Bounding an observable with 2-RDM conditions: one C=C bond and one C–H σ bond of the molecule CC=CN

The molecule C₃H₇N (SMILES CC=CN, with its heavy atoms numbered from the left). Bond lengths in Å: C2–C3 1.33; C2–H8 1.08. We keep 6 electrons in 6 atom-centred combinations of RHF/cc-pVDZ orbitals, and freeze the other 26. They are 1 = sp(C2→C3), 2 = sp(C3→C2), 3 = sp(C2→H8), 4 = s(H8), 5 = p(C2), 6 = p(C3).

H = Σ h_pq E_pq + ½ Σ (pq|rs)(E_pq E_rs − δ_qr E_ps), where E_pq = a_p†a_q + b_p†b_q, and a and b annihilate up and down electrons. Our bounds are for this finite model, defined by these rounded integrals, with h_pq = h_qp, (pq|rs) = (qp|rs) = (rs|pq) and all others zero. Repulsion integrals under 3 were replaced by their mean field. All energies are in millihartree.
h11 = −2909, h22 = −2613, h33 = −2848, h44 = −2094, h55 = −2583, h66 = −2171, h12 = −661, h13 = −128, h14 = −76, h15 = −1, h16 = −1, h23 = −27, h24 = −59, h26 = 2, h34 = −397, h35 = −1, h36 = −1, h45 = −1, h46 = 1, h56 = −152
(11|11) = 848, (11|22) = 562, (11|33) = 661, (11|44) = 375, (11|55) = 616, (11|66) = 412, (22|22) = 854, (22|33) = 409, (22|44) = 272, (22|55) = 412, (22|66) = 626, (33|33) = 823, (33|44) = 504, (33|55) = 603, (33|66) = 320, (44|44) = 794, (44|55) = 373, (44|66) = 231, (55|55) = 588, (55|66) = 337, (66|66) = 602
(12|12) = 17, (13|13) = 63, (14|14) = 8, (15|15) = 75, (16|16) = 4, (23|23) = 10, (25|25) = 4, (26|26) = 79, (34|34) = 16, (35|35) = 63, (45|45) = 5, (56|56) = 7
(11|12) = 23, (11|13) = 6, (11|14) = 31, (11|24) = −5, (11|34) = −29, (22|12) = 24, (22|13) = 9, (22|14) = 20, (22|23) = −39, (22|24) = −8, (22|34) = −11, (33|12) = −9, (33|13) = 20, (33|14) = 8, (33|23) = 33, (33|24) = −3, (33|56) = −15, (44|12) = −3, (44|13) = 20, (44|14) = −26, (44|23) = 20, (44|34) = 24, (44|56) = −4, (55|13) = 6, (55|14) = 16, (55|23) = 14, (55|24) = −3, (55|34) = −13, (55|56) = −6, (66|12) = 3, (66|13) = 9, (66|14) = 13, (66|23) = −27, (66|24) = −5, (66|34) = −6, (66|56) = −9
(12|13) = 4, (12|23) = −4, (12|56) = 7, (13|14) = −9, (13|23) = −4, (13|34) = 7, (14|34) = −4, (15|16) = 8, (15|25) = 6, (15|26) = 25, (15|35) = 34, (15|36) = −4, (15|45) = 4, (16|25) = 3, (16|26) = 6, (16|35) = 3, (25|26) = 9, (25|35) = 5, (26|35) = 8, (26|36) = −6, (35|36) = −6, (35|45) = 3

We want two-sided bounds on A = q5q6, a charge correlation of p(C2) and p(C3), in the lowest singlet. Which conditions matter for it? The variational 2-RDM (two-electron reduced density matrix) lower bound, or bootstrap, is a semidefinite program. Its unknowns are the one- and two-body moments (expectation values), and it minimizes ⟨H⟩ under conditions that the true state meets. The moments that it finds, the minimizer, need not be those of any state. They can be taken real, and averaged over spin rotations. We start with the sum rules ⟨N⟩ = 6, ⟨E_pq N⟩ = 6⟨E_pq⟩ and ⟨S²⟩ = 0, and with ⟨O†O⟩ ≥ 0 for every O that removes two electrons (the P condition), adds two (Q) or moves one (G). To bound A, we minimize ⟨A⟩ or ⟨−A⟩ instead, with the ceiling ⟨H⟩ ≤ −10815.07, which is just above the energy of the trial state. At each step we try further conditions, going on to larger ones, up to a limit, if none gains much. We shortlist them by their results, and from that list keep the cheapest that narrows the range at least half as much as the best. Tables also give the gain in the energy bound.

For orbital 1, say, α1 = a1†a1, β1 = b1†b1, α1′ = 1 − α1, n1 = E11, m1 = 2 − n1, q1 = n1 − 1, S1 is its spin, and s1 projects on single occupation. A configuration lists the number of electrons in each orbital. We compare with a trial state, here the lowest singlet eigenvector, at −10815.078. Its main configurations, with their weights rounded down, are 111111 20.7%, 112011 9.0%, 201111 8.2%, 021111 8.2%, 111120 6.6%, 110211 5.8%. Numbers are computed in floating point unless they are called proved. Proved bounds are rounded outwards. Unproved energies and gains can be off by 1 in their last digit, as we round them so that they add up. Working uses the printed numbers, an expectation value given without working uses the unrounded moments, and a 0 may be a small number rounded.

The trial state has ⟨A⟩ = −0.3591. Adding λA to H, made Hermitian, would change its energy by λ⟨A⟩ − ½χλ² to second order, with χ = 0.617 per hartree. So actual states with a small extra energy g can shift ⟨A⟩ by about √(2χg). P, Q and G bound the energy by −10819.166, which is g = 4.096 below the ceiling, and that suggests a range of ±0.0711. Diagonalizing H + λA for all λ shows that actual singlet states within that g shift it by −0.0725 and +0.0693 at most.

Step 1. The range is −0.4296 to −0.2828, a width of 0.1468. We always look at the end that is further from the trial state's value. Here that is the upper end, the minimizer of ⟨−A⟩. We show a few of the moments, rounded, in units of 10⁻⁴. We mostly pick ones that differ a lot from the trial state's, or that A or a test below depends on.
moment | meaning | trial state | minimizer
q5 | excess electrons in p(C2) | 651 | 412
s5 | p(C2) singly occupied | 6399 | 7170
s6 | p(C3) singly occupied | 6399 | 7171
q5q6 | excess electrons in p(C2) times excess electrons in p(C3) | −3591 | −2828
S3·S4 | spin correlation of sp(C2→H8) and s(H8) | −4338 | −4409
E65 | an electron from p(C2) to p(C3) | 9443 | 8890
E21E65 | electrons from sp(C2→C3) to sp(C3→C2) and from p(C2) to p(C3) | 8453 | 7951
Against the trial state, the minimizer changes the terms of H that move no electrons by −21.75. Among the others, it saves most on moving two electrons from sp(C2→C3) and p(C2) to sp(C3→C2) and p(C3) (−0.55), then a pair from p(C2) to p(C3) (−0.48), then a pair from sp(C2→C3) to sp(C2→H8) (−0.44).

In the first two steps we search separately for broken equations ⟨[H, E_pq]⟩ = 0, and may reserve a numbered test for one of them, even if other kinds of test promise more. To find the other numbered tests, we scan thousands of simple inequalities at the minimizer, and pick a few that it breaks, favouring short ones with a large estimated gain.

(1) An eigenstate's energy doesn't change to first order when p(C3) is rotated into p(C2), so ⟨[H, E56]⟩ = 0. We write out the commutator's largest terms, with the moments as plain numbers, and add the others last.
⟨[H, E56]⟩ = ⟨240 E65 − 251 E65n6 − 237 E65m5 − 75 E25E62 + 71 E15E61 + 63 E35E63 + 283 E65q3 + …⟩ = 240(0.889) − 251(0.4117) − 237(0.412) − 75(−0.4506) + 71(−0.4376) + 63(−0.4835) + 283(0.0832) + (−16.06) ≈ −7.87, which is impossible.

Erdahl's T2 condition is ⟨O†O + OO†⟩ ≥ 0 for any sum O of products of a creator followed by two annihilators. The three-body terms cancel.
(2) This tests the spins and occupations of sp(C2→H8), s(H8) and p(C2) with the T2 operators u = b4†a3a4 and v = b5†a3a5, writing (u,v) for ⟨u†v + vu†⟩.
(u,u) = ⟨α3α4β4′ + α3′α4′β4⟩ = ⟨½ s4 + ⅔ S3·S4⟩ = ½(5883) + ⅔(−4409) ≈ 2.2
(v,v) = ⟨α3α5β5′ + α3′α5′β5⟩ = ⟨½ s5 + ⅔ S3·S5⟩ = ½(7170) + ⅔(272) ≈ 3766
(u,v) = ⟨−a4†b5†b4a5⟩ = ⟨⅔ S4·S5⟩ = ⅔(−279) = −186
For O = 20u + v, (O,O) = 400(2.2) + 3766 + 40(−186) = −2794, which is impossible. The trial state gives 2626.

T1 is like T2, but for products of three annihilators. T2′ extends T2 by letting each of its two squares add its own single annihilators, on any of the same orbitals, to O. Braces limit O to some orbitals. Three sets in braces give the orbitals for each of O's three factors. Doublet or quartet limits O to that spin. We can ask that a few orbitals have a positive reduced density matrix, with only the electron numbers and spins that the other orbitals can complete. Its higher moments are new unknowns, shared with any other condition on those orbitals. A triangle inequality says that the probabilities of an occupation pattern on three spin orbitals and of its opposite have a nonnegative sum. The Brillouin conditions are ⟨[H, E_pq]⟩ = 0, which holds in any eigenstate.
A condition's cost is its number of Lagrange multipliers: one for an equation or inequality, and r(r + 1)/2 for each spin block with r rows, which makes 2034 for P, Q and G.
To search for good orbitals for a type of condition, we estimate the gains of many choices for the end that we look at, solve with up to three of the most promising, and list the best for that end. Other candidates may just take the orbitals of a numbered test. In all we solve with 16 conditions, and list 9.
condition | cost | energy gain | least ⟨A⟩ | greatest ⟨A⟩ | width
(1) alone | 1 | 0.000 | −0.4291 | −0.2832 | 0.1459
(2) with any coefficients | 3 | 0.114 | −0.4291 | −0.2848 | 0.1443
Brillouin conditions | 15 | 0.000 | −0.4290 | −0.2833 | 0.1457
T2 on {1,2} | 39 | 0.000 | −0.4296 | −0.2828 | 0.1468
T2′ on {5,6}†{3}{4} | 81 | 0.057 | −0.4291 | −0.2842 | 0.1449
density matrix of {3,4,5} | 105 | 0.512 | −0.4259 | −0.2896 | 0.1363
T1 on {3,5}{4,6}{2,3,4,6} | 289 | 1.088 | −0.4226 | −0.2948 | 0.1278
quartet T2 on {3,4,5,6} | 300 | 0.911 | −0.4230 | −0.2928 | 0.1302
all triangle inequalities | 440 | 0.004 | −0.4296 | −0.2828 | 0.1468
The Brillouin conditions close 0% of the energy gap, and 1% of the range. We keep the density matrix of {3,4,5}.

Step 2. We look at the upper end, the minimizer of ⟨−A⟩.
moment | meaning | trial state | minimizer
s5 | p(C2) singly occupied | 6399 | 7092
s6 | p(C3) singly occupied | 6399 | 7100
q5q6 | excess electrons in p(C2) times excess electrons in p(C3) | −3591 | −2896
E42 | an electron from sp(C3→C2) to s(H8) | 265 | 317
E41E32 | electrons from sp(C2→C3) to s(H8) and from sp(C3→C2) to sp(C2→H8) | 75 | 163

(3) This tests the amplitude for moving two electrons from sp(C2→C3) and sp(C3→C2) to sp(C2→H8) and s(H8) with the T1 operators u = a1a2a6 and v = a3a4a6.
(u,u) = ⟨α1α2α6 + α1′α2′α6′⟩ = ⟨¼ + ¼ q1q2 + ¼ q1q6 + ¼ q2q6 + ⅓ S1·S2 + ⅓ S1·S6 + ⅓ S2·S6⟩ = 2500 + ¼(−4407) + ¼(512) + ¼(−510) + ⅓(−4173) + ⅓(−242) + ⅓(224) = 1.75
(v,v) = ⟨α3α4α6 + α3′α4′α6′⟩ = ⟨¼ + ¼ q3q4 + ¼ q3q6 + ¼ q4q6 + ⅓ S3·S4 + ⅓ S3·S6 + ⅓ S4·S6⟩ = 2500 + ¼(−4148) + ¼(96) + ¼(−102) + ⅓(−4368) + ⅓(−213) + ⅓(195) = −0.5, which is already impossible
(u,v) = ⟨a3†a4†a2a1⟩ = ⟨⅙ E31E42 − ⅙ E41E32⟩ = ⅙(132) − ⅙(163) ≈ −5.2
For O = u + v, (O,O) = 1.75 + (−0.5) + 2(−5.2) = −9.15, which is impossible. The trial state gives 4.2.

We solve with 28 conditions, and list 10. From a long list like this one we also drop some at random, but never the best of all for that end.
condition | cost | energy gain | least ⟨A⟩ | greatest ⟨A⟩ | width
(3) alone | 1 | 0.103 | −0.4255 | −0.2906 | 0.1349
(3) with any coefficients | 3 | 0.103 | −0.4255 | −0.2906 | 0.1349
Brillouin conditions | 15 | 0.046 | −0.4250 | −0.2906 | 0.1344
T1 on {1,2,3} | 37 | 0.066 | −0.4251 | −0.2901 | 0.1350
quartet T2 on {1,2,6} | 45 | 0.043 | −0.4257 | −0.2903 | 0.1354
density matrix of {1,3,4} | 105 | 0.503 | −0.4207 | −0.2941 | 0.1266
T1 on {1,2,3,5,6} | 875 | 1.067 | −0.4142 | −0.3027 | 0.1115
doublet T2 on {3,4,5,6}†{3,4}{1,4,6} | 990 | 0.384 | −0.4240 | −0.2937 | 0.1303
T2 on {1,2,3,4,5,6}†{1,4}{3,4} | 1074 | 0.609 | −0.4204 | −0.2946 | 0.1258
T1 on {2,3,6}{2,4,6}{1,2,4,5,6} | 1171 | 1.830 | −0.4055 | −0.3102 | 0.0953
We keep T1 on {1,2,3,5,6}.

Step 3. We look at the upper end, the minimizer of ⟨−A⟩.
moment | meaning | trial state | minimizer
s5 | p(C2) singly occupied | 6399 | 6964
s6 | p(C3) singly occupied | 6399 | 6965
q5q6 | excess electrons in p(C2) times excess electrons in p(C3) | −3591 | −3027
E42 | an electron from sp(C3→C2) to s(H8) | 265 | 295
E31² | a pair from sp(C2→C3) to sp(C2→H8) | −55 | −146

The stability condition is ⟨[O†, [H, O]]⟩ ≥ 0 for every combination O of the E_pq, which keeps N and S and so can't lower the energy.
We solve with 15 conditions, and list 9.
condition | cost | energy gain | least ⟨A⟩ | greatest ⟨A⟩ | width
Brillouin conditions | 15 | 0.018 | −0.4135 | −0.3034 | 0.1101
quartet T1 | 210 | 0.267 | −0.4119 | −0.3061 | 0.1058
all triangle inequalities | 440 | 0.000 | −0.4142 | −0.3027 | 0.1115
quartet T2 on {3,4,6}†{1,4,5,6}{3,4,5,6} | 465 | 0.398 | −0.4098 | −0.3071 | 0.1027
T2 on {5,6}†{1,2,3,4}{1,2,3,4} | 606 | 0.372 | −0.4095 | −0.3071 | 0.1024
stability condition | 666 | 0.000 | −0.4142 | −0.3027 | 0.1115
density matrix of {1,2,3,4} | 860 | 1.343 | −0.3963 | −0.3192 | 0.0771
T1 on {1,2,3,4,5} | 875 | 0.734 | −0.4051 | −0.3109 | 0.0942
quartet T2 on {1,2,3,4,5}†{1,4,5,6}{3,4,5,6} | 1275 | 0.718 | −0.4051 | −0.3110 | 0.0941
We keep the density matrix of {1,2,3,4}.

Step 4. We look at the upper end, the minimizer of ⟨−A⟩.
moment | meaning | trial state | minimizer
s6 | p(C3) singly occupied | 6399 | 6801
q2q5 | excess electrons in sp(C3→C2) times excess electrons in p(C2) | 619 | 560
q5q6 | excess electrons in p(C2) times excess electrons in p(C3) | −3591 | −3192
S5·S6 | spin correlation of p(C2) and p(C3) | −4776 | −5078
E21E65 | electrons from sp(C2→C3) to sp(C3→C2) and from p(C2) to p(C3) | 8453 | 8201

(4) This tests the amplitude for moving two electrons from sp(C2→C3) and s(H8) to p(C2) and p(C3) with the T1 operators u = a1a2a4, v = a2a5a6 and w = a4a5a6.
(u,u) = ⟨α1α2α4 + α1′α2′α4′⟩ = ⟨¼ + ¼ q1q2 + ¼ q1q4 + ¼ q2q4 + ⅓ S1·S2 + ⅓ S1·S4 + ⅓ S2·S4⟩ = 5
(v,v) = ⟨α2α5α6 + α2′α5′α6′⟩ = ⟨¼ + ¼ q2q5 + ¼ q2q6 + ¼ q5q6 + ⅓ S2·S5 + ⅓ S2·S6 + ⅓ S5·S6⟩ = 4
(w,w) = ⟨α4α5α6 + α4′α5′α6′⟩ = ⟨¼ + ¼ q4q5 + ¼ q4q6 + ¼ q5q6 + ⅓ S4·S5 + ⅓ S4·S6 + ⅓ S5·S6⟩ = 5
(u,v) = ⟨−a5†a6†a4a1⟩ = ⟨−⅙ E51E64 + ⅙ E61E54⟩ = 6
(u,w) = ⟨a5†a6†a2a1⟩ = ⟨⅙ E51E62 − ⅙ E61E52⟩ = −5
(v,w) = ⟨−a4†a2 + a4†a2α5 + a4†a2α6⟩ = ⟨−⅙ E42 + ⅙ E42q5 + ⅙ E42q6 − ⅙ E52E45 − ⅙ E62E46⟩ = −1
For O = u − v + w, (O,O) = 5 + 4 + 5 − 2(6) + 2(−5) − 2(−1) = −6, which is impossible. The trial state gives 5.9.

We solve with 22 conditions, and list 10.
condition | cost | energy gain | least ⟨A⟩ | greatest ⟨A⟩ | width
(4) with any coefficients | 6 | 0.029 | −0.3959 | −0.3196 | 0.0763
Brillouin conditions | 15 | 0.003 | −0.3959 | −0.3196 | 0.0763
T1 on {1,4}{3,4}{5,6} | 126 | 0.113 | −0.3950 | −0.3213 | 0.0737
quartet T2 on {3,4,5,6} | 300 | 0.013 | −0.3961 | −0.3194 | 0.0767
T2′ on {3,4,6} | 606 | 0.001 | −0.3963 | −0.3192 | 0.0771
T1 on {1,3,4,5,6} | 875 | 0.175 | −0.3938 | −0.3225 | 0.0713
quartet T2 on {1,3,5}†{1,3,4,5,6}{2,3,4,5,6} | 1035 | 0.096 | −0.3956 | −0.3222 | 0.0734
quartet T2 on {1,2,3,5,6} | 1275 | 0.095 | −0.3949 | −0.3215 | 0.0734
density matrices of {2,3,5,6} and {2,4,5,6} | 1720 | 0.682 | −0.3837 | −0.3345 | 0.0492
T2 on {3,4,5,6}†{3,4,6}{3,4,5,6} | 2130 | 0.058 | −0.3954 | −0.3201 | 0.0753
We keep the density matrices of {2,3,5,6} and {2,4,5,6}.

For comparison, we add whole conditions to P, Q and G in place of ours.
condition | cost | energy gap | width | width with the Brillouin conditions too
all of T1 | 2695 | 0.688 | 0.0585 | 0.0579
all of T2′ | 30201 | 0.084 | 0.0213 | 0.0211

For the conditions that we kept, the Lagrange multipliers write A and −A as constants plus terms with nonnegative expectation values (sum-of-squares certificates, too long to print). Rounding them and the trial state, checking in exact arithmetic and rounding the result outwards proves −0.3837 ≤ ⟨A⟩ ≤ −0.3344.